A Delsarte–Yudin test of the harmonic frame {0, 1, 2} modulo 6 as a ground state of 1/r on ℂP²

N = 6 pure states of a system with 3 levels act as classical particles. Unit vectors x and y have the distance r = √(1 − |⟨x,y⟩|²). The energy E sums 1/r over all 15 pairs, and E₀ is its minimum. The candidate is the states with amplitudes ω^(ja)/√3, where ω = exp(2πi/6), a runs over 0, 1, 2, and j = 0, …, 5.

Bounds are rounded outwards (lower ones down, upper ones up). Unlike other decimals, differences from a bound (also as percentages) use its printed value.

Among the a, the differences 1, 2, …, 3 modulo 6 occur 2, 1, 0 times. So |Σ ω^(ja)|² = 4, 0, 1 for j = 1, …, 3, and dividing by 9 gives the squared overlaps.

With t = |⟨x,y⟩|², a pair has f(t) = 1/(1 − t)^(1/2). The zonal polynomials of ℂP² are P₁ = (3t − 1)/2, P₂ = (10t² − 8t + 1)/3, P₃ = (35t³ − 45t² + 15t − 1)/4, P₄ = (126t⁴ − 224t³ + 126t² − 24t + 1)/5, … Decimals are calculated from unrounded values, and then rounded.
t | partners n | f | P₁ | P₂ | P₃ | P₄
0 | 2 | 1 | −1/2 | 1/3 | −1/4 | 1/5
1/9 | 1 | 1.06066 | −1/3 | 19/243 | 29/729 | −97/1215
4/9 | 2 | 1.34164 | 1/6 | −47/243 | −109/2916 | 23/243
So E/N = ½ Σ n f = 2.87197. The candidate's structure factors S_k = 1 + Σ n P_k are S₁ = 0, S₂ = 110/81, S₃ = 113/243, S₄ = 1834/1215, so it's a 1-design. Any configuration's S_k are sums of squares, and for h = Σ c_k P_k,
2E/N = 6c₀ − h(1) + Σ n (f − h) + Σ_(k≥1) c_k S_k.
A bound needs h ≤ f and c₁, c₂, … ≥ 0.

Interpolating f at its own 0, 1/9, 1/9, 4/9, 4/9 gives Newton coefficients 1, 0.545942, 0.456118, 0.636397, 0.961947, and h = 1.29985 + 0.847941 P₁ + 0.49562 P₂ + 0.194883 P₃ + 0.0381725 P₄. It proves E₀/N ≥ 2.4613, and misses the candidate by (c₂S₂ + c₃S₃ + c₄S₄)/2 ≈ 0.411.

With S₁ = 0 the 5 partners have the mean t = 1/5, so Jensen's inequality suggests a tangent there. At t = 1/5, f = 1.11803 and f′ = 0.698771, so the tangent is h = 1.2112 + 0.465847 P₁. The slack f − h = (t − 1/5)² f⁽²⁾(ξ)/2 is nonnegative, like every derivative of f. Hence E₀/N ≥ (6c₀ − h(1))/2 ≈ (6 × 1.2112 − 1.67705)/2, and
2.7950 ≤ E₀/N ≤ 2.8720.

These bounds differ by 0.0770, which is 17% of the 0.461 saved over random positions. Of the slack, 28.2% comes from t = 0, 3.1% from t = 1/9 and 68.7% from t = 4/9. The candidate is not a ground state: numerical descent reaches a verified E/N ≤ 2.7951, which is below the candidate's E/N by 0.0769, or over 99% of the gap. So 2.7950 ≤ E₀/N ≤ 2.7951.